Four-photon Rabi model with a Kerr term: can a converged truncation be trusted?

A doublet (σz = ±1, σ₊ = σ₋† = |↑⟩⟨↓|) couples to an untruncated oscillator a. In units of a's quantum,
H = a†a + 0.5σz + 0.01a†²a² + 0.01(a⁴ + a†⁴)(σ₊ + σ₋).
Among the states that H connects to |2,↓⟩ (two quanta), the lowest level seems to settle when a few are kept. Is that plateau the sector's ground energy?

Bounds are rounded outwards (lower ones down, upper ones up).

a⁴σ₊ annihilates |2,↓⟩, and a†⁴σ₊ and a†⁴σ₋ alternately generate |2,↓⟩, |6,↑⟩, |10,↓⟩, |14,↑⟩, |18,↓⟩, …. In this chain d(n) = ⟨n|H|n⟩ and β(n) = ⟨n−1|H|n⟩², counting sites from 0.
|8j+2,↓⟩: d(2j) = (8j+2) − 0.5 + 0.01(8j+2)(8j+1) = 0.64j² + 8.24j + 1.52, β(2j) = 0.0001(8j+2)(8j+1)(8j)(8j−1).
|8j+6,↑⟩: d(2j+1) = (8j+6) + 0.5 + 0.01(8j+6)(8j+5) = 0.64j² + 8.88j + 6.8, β(2j+1) = 0.0001(8j+6)(8j+5)(8j+4)(8j+3).
Thus d = 1.52, 6.8, 10.4, 16.32, 20.56, 27.12, 32, 39.2, … and β = 0, 0.036, 0.504, 2.4024, 7.344, 17.556, 35.88, 65.772, ….

Cut after sites 1, 2, 3, 4, 6 and 8, the chain gives the upper bounds 1.51319060, 1.51311686, 1.51311548, 1.51311544, 1.51311544 and 1.51311544.

Further along, a flat wave of alternating sign has about this energy:
n | (d(n) + d(n+1))/2 | β(n+1) | β(n+2) | mean d minus both √β
2 | 13.36 | 2.4024 | 7.344 | 9.10
4 | 23.84 | 17.556 | 35.88 | 13.7
10 | 62.96 | 391.644 | 552.72 | 19.7
20 | 153.76 | 5096.532 | 6132.456 | 4.06
40 | 431.36 | 73218.948 | 80604.888 | −123
100 | 2032.16 | 2677117.716 | 2784593.064 | −1273
200 | 7260.16 | 41889243.396 | 42728577.624 | −5749

Far out, d grows as 0.64j² and √β as 0.64j². Put the amplitudes 1, −1, … on the 4 sites from n = 2j, which have three links between them. The energy is (Σd − 2Σ√β)/4:
j | Σd | Σ√β ≥ | energy ≤
5 | 283.04 | 70.84 | 35.4
25 | 2555.04 | 1304.44 | −13.4
50 | 8275.04 | 5006.44 | −434.4
100 | 29315.04 | 19610.44 | −2476.4
500 | 658435.04 | 482042.44 | −76412.4
Its leading term is (0.64 − 6·0.64/4)j² ≈ −0.320j², which tends to −∞. So H has no lower bound in this sector, and 1.51311544 is not a ground-state energy.

Longer cuts give 1.51311544 after site 18, −0.5 after site 30 and −251 after site 60.